A spin-1 Coulomb problem with Rashba coupling, in a Zeeman field

In effective atomic units, H = ½p² + 1.5(S_xp_y − S_yp_x) − S_z − 1/r, with spin-1 matrices S. Enclose E, the lowest level with J_z = L_z + S_z = 0, in the 2D continuum.

Bounds, including intermediate ones, are rounded outwards (lower ones down, upper ones up), and each ε up to which W ≥ 0 is proved is rounded down. Gaps and percentages come from the printed numbers.

Without the attraction, H₀ has the lowest band ½p² − √((1.5p_y)² + (1.5p_x)² + 1²). At its minimum the spin makes an angle with the field whose cosine is 4/9, and the energy is E₀ = −1.5²/2 − 1²/4.5 = −97/72.

Absorbing the coupling into a matrix gauge field costs at most (2.25 + 2.25)/2, so the diamagnetic inequality gives E ≥ −2 − 2.25 − 1 = −5.25. Giving 0.285p² to the attraction puts its lowest level in this sector, n = 1/2, at −2/0.57. Then the band of H₀ − 0.285p² starts at −1.5²/0.86 − 0.43·1²/4.5 ≥ −2.712. Together, E ≥ −6.221. From above, the trial function e^(−λr) with n, m, spin = 1/2, 0, 0 has ⟨H⟩ = 0.5λ² − 2λ, and λ = 2 gives E ≤ −2.

To prove E ≥ ε, show that H − ε has no negative eigenvalue. For a share t of the kinetic energy, write H − ε = [t(p² + λ²)/2 − 1/r] + W. The bracket is diagonal in the Sturmians, which are Coulomb functions with the common exponent λ and ⟨1/r⟩ = 1. Its entries are tλn − 1, with n = radial nodes + |m| + ½, so only the first few are negative. If W ≥ 0, then W ≥ WP(PWP)⁻¹PW for any projector P (Aronszajn), and with P on a few Sturmians that leaves a finite matrix. For one function φ, with w = ⟨s, Wφ⟩ on each Sturmian s, the determinant changes sign, so that one negative eigenvalue is lifted, if ⟨φ, Wφ⟩ + Σw²/(tλn − 1) < 0. Sturmians left out of a table have w = 0.

Take t = 0.45, λ = 3 and ε = −4.25. Then the band of H₀ − 0.225p² starts at −1.5²/1.1 − 0.55·1²/4.5 ≥ −2.16768. That is at least ε + tλ²/2 = −2.225, so W ≥ 0. For the single Sturmian φ with n, m, spin = 1/2, 0, 0, which S_z annihilates,
  Wφ = [0.825/r − 0.25 + 1.5(S_xp_y − S_yp_x)]φ.
The table has each operator's element between s and φ at λ = 1. By scaling, w is their sum with the weights −0.25/3 ≈ −0.083333 and 1.5, plus 0.825 for s = φ.
s (n, m, spin) | overlap | S_xp_y − S_yp_x | w | tλn − 1 | w²/(tλn − 1)
1/2, 0, 0 | 1/2 | 0 | 0.7833 | −0.325 | −1.888
3/2, 0, 0 | −1/2 | 0 | 0.04167 | 1.025 | 0.0017
3/2, 1, −1 | 0 | 1/2 | 0.7500 | 1.025 | 0.5488
3/2, −1, +1 | 0 | −1/2 | −0.7500 | 1.025 | 0.5488
The last column and ⟨φ, Wφ⟩ = 0.7833 add up to −0.0054 < 0. That lifts the bracket's only negative entry, so E ≥ −4.25.

A mixture φ = Σ c·s does better, at t = 0.5, λ = 2.5 and ε = −3.96. Then the band of H₀ − 0.25p² starts at −1.5²/1 − 0.5·1²/4.5 = −85/36. That covers ε + tλ²/2 = −2.3975. With ⟨X⟩ for ⟨s, Xφ⟩ at λ = 2.5,
  w = ⟨s, Wφ⟩ = 1.25·n·c + 0.835⟨1⟩ + 1.5⟨S_xp_y − S_yp_x⟩ − ⟨S_z⟩.
s (n, m, spin) | c | ⟨1⟩ | ⟨S_xp_y − S_yp_x⟩ | ⟨S_z⟩ | w | tλn − 1 | w²/(tλn − 1)
1/2, 0, 0 | 20 | 3.8000 | −3.5000 | 0 | 10.423 | −0.375 | −289.70
3/2, 0, 0 | 1 | −3.4000 | 0 | 0 | −0.96400 | 0.875 | 1.06
3/2, 1, −1 | −3 | −1.8000 | 10.000 | 1.8000 | 6.0720 | 0.875 | 42.136
3/2, −1, +1 | 4 | 2.4000 | −10.000 | 2.4000 | −7.8960 | 0.875 | 71.254
5/2, 0, 0 | 0 | −0.40000 | 3.5000 | 0 | 4.9160 | 2.125 | 11.373
5/2, 1, −1 | 0 | 1.0392 | 0.86603 | −1.0392 | 3.2060 | 2.125 | 4.8369
5/2, −1, +1 | 0 | −1.3856 | −0.86603 | −1.3856 | −1.0704 | 2.125 | 0.539
Here Σ cw = 157.7 and the last column sums to −158.5. Their total is negative, so E ≥ −3.96.

Now P takes all Sturmians with n ≤ N. The upper bound is Rayleigh–Ritz's in the same shells, with its own λ, and both are checked in interval arithmetic.
N | functions | λ | t | lower | upper | gap/binding | seconds, given λ
1/2 | 1 | 2.8 | 0.49 | −4.25 | −2.0 | 0.89 | 0.009
3/2 | 4 | 2.9 | 0.43 | −3.937 | −3.76 | 0.070 | 0.009
5/2 | 7 | 2.5 | 0.495 | −3.8907 | −3.871 | 0.0078 | 0.01
9/2 | 13 | 2.5 | 0.494 | −3.886030 | −3.88582 | 8.3e-5 | 0.01
13/2 | 19 | 2.5 | 0.494 | −3.8859793 | −3.8859772 | 8.3e-7 | 0.01
The binding energy obeys 2.5387549 ≤ E₀ − E ≤ 2.5387571, and relative gaps use its lower end. The earlier lower bounds fall short of the best upper one by 54% (diamagnetic inequality), 92% (shared kinetic energy), 14% (one-function projection) and 2.9% (mixture).

Perturbation theory from −2 adds −2.25 (|m| = 1) at second order. Its total, −4.250, is below the best lower bound by 14% of the binding energy.

At N = 9/2 and λ = 2.5, a small t leaves more Sturmians with tλn < 1, and a large t makes W ≥ 0 fail sooner:
t | 1/(tλ) | W ≥ 0 is proved up to ε = | lower
0.05 | 8.00 | −1.552 | none found
0.1 | 4.00 | −1.763 | −3.8905
0.3 | 1.33 | −2.701 | −3.88631
0.494 | 0.810 | −3.880 | −3.886030
0.74 | 0.541 | −6.698 | −6.70

The best Ritz function's moments (uncertified), with the first trial's in brackets, are ⟨1/r⟩ ≈ 4.32 (4.00), ⟨r⟩ ≈ 0.449 (0.500), ⟨S_xp_y − S_yp_x⟩ ≈ −2.15 (0) and ⟨S_z⟩ ≈ 0.113 (0). The weights of abs(m) = 0 and 1 are 0.6999 and 0.3001.

Other levels, bounded the same way:
sector | level | lower | upper | level − E ≥ | ≤
J_z = 1 | 1 | −3.9540 | −3.9538 | −0.0681 | −0.0678
J_z = 2 | 1 | −2.0577 | −2.0576 | 1.8282 | 1.8284
J_z = −1 | 1 | −2.7763 | −2.7762 | 1.1096 | 1.1098

The sector's lowest level of H + gS_z is concave in g, and its slope is the mean ⟨S_z⟩. So the chords between lower bounds at ±g and E ≤ −3.8859772 enclose that mean.
g | lower at g | lower at −g | mean ≥ | ≤
0.3 | −3.8574575 | −3.9253266 | 0.095 | 0.132
0.03 | −3.8826498 | −3.8894172 | 0.1109 | 0.1147
0.003 | −3.8856416 | −3.8863183 | 0.1118 | 0.1137